Density-matrix conditions for a complete bipartite graph of 2 and 5 sites in the Hubbard model

The seven sites have one orbital each, and the 10 bonds are 2–3, 1–3, 1–4, 1–5, 1–6, 1–7, 2–4, 2–5, 2–6 and 2–7. The Hamiltonian is H = −t Σ hᵢⱼ + U Σ nᵢ↑nᵢ↓, where hᵢⱼ = Σσ (c†ᵢσ cⱼσ + h.c.) hops along a bond. Here t = 1 and U = 8, so energies are in units of t.

We bound E₀, the lowest energy of this finite lattice model with seven electrons and any spin, by minimizing ⟨H⟩ under conditions that every two-electron density matrix obeys. The dual solutions are verified in interval arithmetic.

Bounds are rounded outwards (lower ones down, upper ones up, after a tiny safety margin that can shift even round values). Gaps, gains and their percentages come from the printed numbers.

The one-electron levels are ±3.162 and 0 (five times), so seven free electrons leave an open shell, with five in the five orbitals at 0. The best determinant found, with Sᶻ = 3/2, gives E₀ ≤ −2.271 and a Lanczos vector of spin 3/2 over 1225 determinants gives E₀ ≤ −2.543, a correlation energy of 0.272.

Averaged over spin rotations and the 240 permutations of the sites that preserve H, the one- and two-electron density matrices have 40 distinct entries, which fix ⟨H⟩ and are tied by ⟨Σnᵢ⟩ = 7 and ⟨c†c(Σnᵢ − 7)⟩ = 0. Condition D asks for ⟨A†A⟩ ≥ 0 for every combination A of products cc, which gives blocks of 28 singlet and 21 triplet pairs. Alone, it lets all 21 electron pairs take the ground state of two electrons with the one-body terms divided by 6. That energy is at least −0.8721 for a singlet and −0.5271 for a triplet, so E₀ ≥ 21×(−0.8721) = −18.3141. This puts 6.07 electrons in one orbital.

Q does the same for c†c†, and G for c†c less a constant, with 49 charge and 49 spin operators. T1 and T2 ask for ⟨A†A + AA†⟩ ≥ 0 with A made of ccc or of c†cc, in which three-electron terms cancel; T2 has 343 spin-½ and 147 spin-3/2 operators. Symmetry splits the blocks further.

conditions | largest block | seconds | E₀ ≥ | gap/correlation energy
DQ | 10 | 0.05 | −3.412 | 319%
DG | 13 | 0.09 | −2.850 | 113%
DQG | 13 | 0.1 | −2.833 | 107%
DQG + T1 | 22 | 0.1 | −2.731 | 69%
DQG + T2 terms within a bond | 15 | 0.09 | −2.833 | 107%
DQG + T2 terms on any two sites | 33 | 0.1 | −2.702 | 58%
DQG + T1 + T2 | 69 | 0.6 | −2.597 | 20%
DQG at Sᶻ = ½, without the spin average | 25 | 0.2 | −2.738 | 72%

The optima found violate the missing conditions by these lowest eigenvalues, for A with a unit vector of coefficients over distinct products of spin orbitals.

optimum | Q (singlet, triplet) | G (charge, spin) | T1 (spin ½, 3/2) | T2 (spin ½, 3/2)
D | −2.3, −2.3 | −3.9, −15 | −2.3, −2.3 | −15, −15
DQ | imposed | −0.51, −0.45 | −0.24, −0.11 | −0.53, −0.52
DG | −0.057, ≥ 0 | imposed | −0.076, −0.028 | −0.092, −0.063
DQG | imposed | imposed | −0.019, −0.030 | −0.056, −0.063
DQG + T1 | imposed | imposed | imposed | −0.074, −0.065

A most violated T2 operator at the DQG optimum has 0%, 49% and 51% of its weight on one, two and three sites. Of the 0.236 that T1 and T2 gain together, T1 alone brings 43% and T2 within bonds 0%. Taking one block out of DQG lowers its unrounded bound by 0.340 for G's spin block, 0.067 for G's charge block, 0.017 for D's singlets and 0.017 for Q's singlets, and by under 0.001 for D's triplets or Q's triplets. Some of the uncertified optimal moments compare with the symmetry-averaged trial state's as follows.

moment | DQ | DQG | all five | trial state
⟨n₁↑n₁↓⟩ | 0.036 | 0.050 | 0.056 | 0.055
⟨n₃↑n₃↓⟩ | 0.023 | 0.023 | 0.025 | 0.024
⟨h₁₃⟩ | 0.489 | 0.457 | 0.451 | 0.440
⟨S₁·S₃⟩ | −0.365 | −0.307 | −0.291 | −0.303
natural occupation 3 | 1.000 | 1.000 | 0.999 | 1.000
natural occupation 4 | 1.000 | 1.000 | 0.999 | 1.000
natural occupation 5 | 1.000 | 1.000 | 0.999 | 1.000

As U varies, the first three rungs give these lower bounds.

U | best determinant | trial spin | E₀ ≤ | DQ | DG | DQG | last gap/correlation energy
−4 | −16.149 | 1/2 | −16.605 | −84.001 | −17.953 | −17.949 | 295%
1 | −5.534 | 3/2 | −5.557 | −5.642 | −5.589 | −5.582 | 109%
2 | −4.822 | 3/2 | −4.896 | −5.129 | −4.988 | −4.970 | 100%
4 | −3.659 | 3/2 | −3.847 | −4.374 | −4.053 | −4.019 | 91%
8 | −2.271 | 3/2 | −2.543 | −3.412 | −2.850 | −2.833 | 107%
16 | −1.219 | 3/2 | −1.429 | −2.389 | −1.732 | −1.729 | 143%